Weighted clusters for the mixed-spin (1/2, 1) XXZ model on the two-sublattice diamond lattice, Δ = 0.5

Spins 1/2 (A sites) and 1 (B sites) sit on the infinite diamond lattice. Its 3D cell has two sites (A, B), and B(1,0,0) is B shifted by (1,0,0) cells. Each cell's four bonds are equivalent, with J = 1: A–B, A–B(1,0,0), A–B(0,1,0), A–B(0,0,−1).
H = Σ J (SˣᵢSˣⱼ + SʸᵢSʸⱼ + Δ SᶻᵢSᶻⱼ) counts each bond once, with Δ = 0.5 and ħ = 1. Bound the ground-state energy per site, e.

Bounds are rounded outwards (lower ones down, upper ones up), and the levels in the term-by-term sum down. Gaps and percentages come from the printed numbers.

Let t be the mean of ⟨SˣSˣ + SʸSʸ⟩ over the bonds and z that of ⟨SᶻSᶻ⟩ over the bonds. Then e = 2t + z. One bond splits by its total Sᶻ, with levels −0.125 ± √0.515625, 0.25. Term by term, e ≥ −2 × 0.8431 = −1.6862.

Any state bounds e from above. These repeat a unit along the given cell vectors, perhaps with commuting or disjoint gates on top, so that interval arithmetic can evaluate them on the infinite lattice.
optimized unit | repeated by | e ≤
two unentangled spins | (1,0,0) (0,1,0) (0,0,1) | −1 + 10⁻⁶
two spins with 4 commuting gates exp(−iθSᶻSᶻ), one a bond, in local axes | (1,0,0) (0,1,0) (0,0,1) | −1.1070
two 11-site clusters | (2,−1,0) (1,0,2) (0,3,1) | −1.0665
one 12-site cluster joined by one 4-site, two 3-site and one 2-site gate | (2,−1,0) (1,0,2) (1,−2,0) | −1.1027

For Anderson's cluster bound, spread one cell's total couplings, 4 for t and 2 for z, over the matching terms in a cluster, to make an operator W. Averaged over its symmetry copies, ⟨W⟩ = 2e in the ground state, so e ≥ λ/2 for its lowest eigenvalue λ. The weights can be tuned, and other terms added with weights that cancel over equivalent places, since neither changes that average. These are five of 19 clusters tried with tuned weights, each the best trade-off of bound and simplicity in its size range, except III, picked as a weaker contrast:
I, A with three of its four neighbours: A, B(1,0,0), B(0,1,0), B(0,0,−1)
II, A with its four neighbours: A, B, B(1,0,0), B(0,1,0), B(0,0,−1)
III, B with its four neighbours: B, A, A(−1,0,0), A(0,−1,0), A(0,0,1)
IV, A with its four neighbours and three further sites: A, B, B(1,0,0), B(0,1,0), B(0,0,−1), A(−1,0,0), A(0,−1,0), A(0,0,1)
V, A with its four neighbours and six further sites: A, B, B(1,0,0), B(0,1,0), B(0,0,−1), A(−1,0,0), A(0,−1,0), A(0,0,1), A(1,0,0), A(0,1,0), A(0,0,−1)

The table has certified lower bounds on e, with the number of free weights in brackets. The gap is from a row's best bound to the best trial state's energy, relative to that energy's magnitude, 1.1070.
cluster | sites | bonds | equal weights | tuned weights | added one- and two-site terms | added three-site terms | gap | seconds
I | 4 | 3 | −1.2411 | none free | none free | none free | 12% | <0.1
II | 5 | 4 | −1.1823 | none free | none free | none free | 6.8% | 0.2
III | 5 | 4 | −1.3562 | none free | none free | none free | 23% | <0.1
IV | 8 | 7 | −1.2401 | −1.1699 (4) | −1.1698 (10) | −1.1698 (21) | 5.7% | 1
V | 11 | 10 | −1.3174 | −1.1647 (6) | −1.1564 (20) | not run | 4.5% | 9
On V, tuned weights close 73% of the gap from −1.3174 and added one- and two-site terms 3.9%. The 4 sites of I beat the 5 of III by 0.1151.

Number the sites of IV from 1 to 8. Each row's terms share its weight evenly.
for | terms | equal weight | mean in a ground state of that W | tuned weight
t | 1–2 | 4/7 | −0.418 | 2
t | 1–3, 1–4, 1–5 | 12/7 | −0.566 | 1.8
t | 2–6, 2–7, 2–8 | 12/7 | −0.608 | 0.2
z | 1–2 | 2/7 | −0.058 | −0.8
z | 1–3, 1–4, 1–5 | 6/7 | −0.076 | 2.2
z | 2–6, 2–7, 2–8 | 6/7 | −0.172 | 0.6
Equal weights let t be −0.608 on 2–6 but −0.418 on the equivalent 1–2. Tuning gives these two terms the weights 0.067 and 2.0, and both means become −0.549 in a mixture of the tuned W's lowest states. For total Sᶻ = 0, 1, 2, 3, 4, W's lowest levels are −2.3402, −2.3387, −2.3297, −2.3012, −2.0704, and no other sector goes below the least of them. With these rounded weights, interval Cholesky factorization proves W ≥ −2.3403, so e ≥ −1.1702. The table's −1.1699 comes from a separate certificate, with the weights tuned to seven decimals.

The best lower bound is the table's entry for V with added one- and two-site terms, whose certificate isn't printed. So −1.1564 ≤ e ≤ −1.1070, which is 0.1070 to 0.1564 below the unentangled state's −1. Quantum Monte Carlo on 1024 sites at temperature 1/20 gives an uncertified −1.1143 ± 0.0004, 85% of the way from the lower bound to the upper.
uncertified mean | optimum of cluster V | best trial state | difference × coefficient in e
t | −0.5412 | −0.5204 | 0.0416
z | −0.0740 | −0.0661 | 0.0079
The last column adds up to 0.0495, which differs from cluster V's gap of 0.0494 owing to rounding.

Retuning cluster IV, without added terms, at other values of Δ gives these bounds, beside its uncertified means:
Δ | e ≥ | t | z
−0.1 | −1.0923 | −0.55 | −0.06
0.1 | −1.1164 | −0.55 | −0.06
0.3 | −1.1422 | −0.55 | −0.07
0.7 | −1.1999 | −0.55 | −0.08
0.9 | −1.2326 | −0.54 | −0.09
1.3 | −1.4790 | −0.20 | −0.42
Used as a trial state at another Δ, the original ground state has energy e + (2z)(Δ − 0.5), which can't be below that row's bound. Since e ≤ −1.1070, Δ = 0.9 gives z ≥ (−1.2326 + 1.1070)/0.8 ≥ −0.157 and Δ = −0.1 gives z ≤ (−1.0923 + 1.1070)/(−1.2) ≤ −0.012.